Completing the square for a linear rotor in an axial field

(a) A linear rotor has H = L² + V with V = −2 cos θ + 2 cos²θ, in units of its rotational constant. E₀ is its lowest energy. Bound E₀ from below by factorizing H, and from above by a trial state.
(b) As in (a), with V = −6 cos θ + 2 cos²θ.

Bounds are rounded outwards (lower ones down, upper ones up). Gaps, and the percentages by which bounds miss, come from the rounded numbers as printed.

(a) The ground state has no node, so work among functions of θ alone. Here ∇²ψ = ψ″ + ψ′ cot θ, with weight sin θ. With c = cos θ ∈ [−1, 1], V = 2c² − 2c.

For real W(θ), integrating ‖ψ′ + Wψ‖² by parts gives H = A†A + U, with A = d/dθ + W and U = V + div W − W², where div W = W′ + W cot θ. As A†A ≥ 0, E₀ ≥ inf U, and a number lies under U if the difference can be written with no negative term.

With W = a sin θ, U = (a² + 2)c² + (2a − 2)c − a², and inf U is largest near a = 0.343. For W = (1/2) sin θ,
  div W = c and W² = 1/4 − c²/4
  U = 9c²/4 − c − 1/4
  U + 3/8 = 9c²/4 − c + 1/8 = 2(c − 1/4)² + c²/4 ≥ 0
so E₀ ≥ −3/8 = −0.375.

With W = (bc + a) sin θ, U = b²c⁴ + 2abc³ + (a² − b² + 3b + 2)c² + (−2ab + 2a − 2)c − a² − b, and inf U is largest near a = 0.629 and b = −0.552. For W = (16/25 − 14c/25) sin θ,
  div W = −42c²/25 + 32c/25 + 14/25 and W² = −196c⁴/625 + 448c³/625 − 12c²/125 − 448c/625 + 256/625
  U = 196c⁴/625 − 448c³/625 + 52c²/125 − 2c/625 + 94/625
  U − 3/20 = (196/625)c²(c − 8/7)² + (4/625)(c − 1/4)² ≥ 0
so E₀ ≥ 3/20 = 0.15.

Upper bound. The mean energy of any trial state is at least E₀. Take ψ = 1 + 2c/3, so that ψ′ = −(2/3) sin θ. Averaging over the normalized measure, ⟨cⁿ⁺²⟩/⟨cⁿ⟩ = (n + 1)/(n + 3) and odd moments vanish, so ⟨c²⟩ = 1/3 and ⟨c⁴⟩ = 1/5. Then
  norm = ⟨4c²/9 + 4c/3 + 1⟩ = 4/27 + 1 = 31/27
  kinetic = ⟨−4c²/9 + 4/9⟩ = −4/27 + 4/9 = 8/27
  potential = ⟨8c⁴/9 + 16c³/9 − 2c²/3 − 2c⟩ = 8/45 − 2/9 = −2/45
and E₀ ≤ (8/27 − 2/45)/(31/27) = 34/155 < 0.2194.

A more flexible state does better. Take ψ = 1 + 2c/3 − c²/12, so that ψ′ = (c/6 − 2/3) sin θ. With ⟨c⁶⟩ = 1/7 as well,
  norm = ⟨c⁴/144 − c³/9 + 5c²/18 + 4c/3 + 1⟩ = 1/720 + 5/54 + 1 = 2363/2160
  kinetic = ⟨−c⁴/36 + 2c³/9 − 5c²/12 − 2c/9 + 4/9⟩ = −1/180 − 5/36 + 4/9 = 3/10
  potential = ⟨c⁶/72 − 17c⁵/72 + 7c⁴/9 + 19c³/9 − 2c²/3 − 2c⟩ = 1/504 + 7/45 − 2/9 = −163/2520
and E₀ ≤ (3/10 − 163/2520)/(2363/2160) = 3558/16541 < 0.2152.

So 0.1500 ≤ E₀ ≤ 0.2152, a gap of 9.2% of the zero-point energy (0.711). Numerically (uncertified) E₀ ≈ 0.21053. On the same scale the lower bounds −0.3750 and 0.1500 miss it by 82% and 8.5%, and the upper bounds 0.2194 and 0.2152 by 1.2% and 0.66%. In the numerical state, and for the last W, ⟨A†A⟩ makes up 8% of E₀ − 3/20 and ⟨U − 3/20⟩ the other 92%.

(b) With c = cos θ ∈ [−1, 1], V = 2c² − 6c.

With W = a sin θ, U = (a² + 2)c² + (2a − 6)c − a², and inf U is largest near a = 1.05. For W = sin θ,
  div W = 2c and W² = 1 − c²
  U = 3c² − 4c − 1
  U + 7/3 = 3c² − 4c + 4/3 = 3(c − 2/3)² ≥ 0
so E₀ ≥ −7/3 > −2.3334.

With W = (bc + a) sin θ, U = b²c⁴ + 2abc³ + (a² − b² + 3b + 2)c² + (−2ab + 2a − 6)c − a² − b, and inf U is largest near a = 1.55 and b = −0.558. For W = (77/50 − 11c/20) sin θ,
  div W = −33c²/20 + 77c/25 + 11/20 and W² = −121c⁴/400 + 847c³/500 − 20691c²/10000 − 847c/500 + 5929/2500
  U = 121c⁴/400 − 847c³/500 + 24191c²/10000 − 613c/500 − 2277/1250
  U + 203/100 = (c − 2/5)²[(1 − c)(2299/2000 − 121c/400) + 13601/685000] + (1089/27400)(c − 604/825)² ≥ 0
so E₀ ≥ −203/100 = −2.03.

Upper bound. Take ψ = 1 + c, so that ψ′ = −sin θ. Averaging over the normalized measure, ⟨cⁿ⁺²⟩/⟨cⁿ⟩ = (n + 1)/(n + 3) and odd moments vanish, so ⟨c²⟩ = 1/3 and ⟨c⁴⟩ = 1/5. Then
  norm = ⟨c² + 2c + 1⟩ = 1/3 + 1 = 4/3
  kinetic = ⟨−c² + 1⟩ = −1/3 + 1 = 2/3
  potential = ⟨2c⁴ − 2c³ − 10c² − 6c⟩ = 2/5 − 10/3 = −44/15
and E₀ ≤ (2/3 − 44/15)/(4/3) = −17/10 = −1.7.

A more flexible state does better. Take ψ = 1 + 7c/4 + 7c²/8, so that ψ′ = (−7c/4 − 7/4) sin θ. With ⟨c⁶⟩ = 1/7 as well,
  norm = ⟨49c⁴/64 + 49c³/16 + 77c²/16 + 7c/2 + 1⟩ = 49/320 + 77/48 + 1 = 2647/960
  kinetic = ⟨−49c⁴/16 − 49c³/8 + 49c/8 + 49/16⟩ = −49/80 + 49/16 = 49/20
  potential = ⟨49c⁶/32 + 49c⁵/32 − 35c⁴/4 − 175c³/8 − 19c² − 6c⟩ = 7/32 − 7/4 − 19/3 = −755/96
and E₀ ≤ (49/20 − 755/96)/(2647/960) = −5198/2647 < −1.9637.

So −2.0300 ≤ E₀ ≤ −1.9637, a gap of 3.3% of the zero-point energy (2.03). Numerically (uncertified) E₀ ≈ −1.96622. On the same scale the lower bounds −2.3334 and −2.0300 miss it by 18% and 3.1%, and the upper bounds −1.7000 and −1.9637 by 13% and 0.12%. In the numerical state, and for the last W, ⟨A†A⟩ makes up 13% of E₀ + 203/100 and ⟨U + 203/100⟩ the other 87%.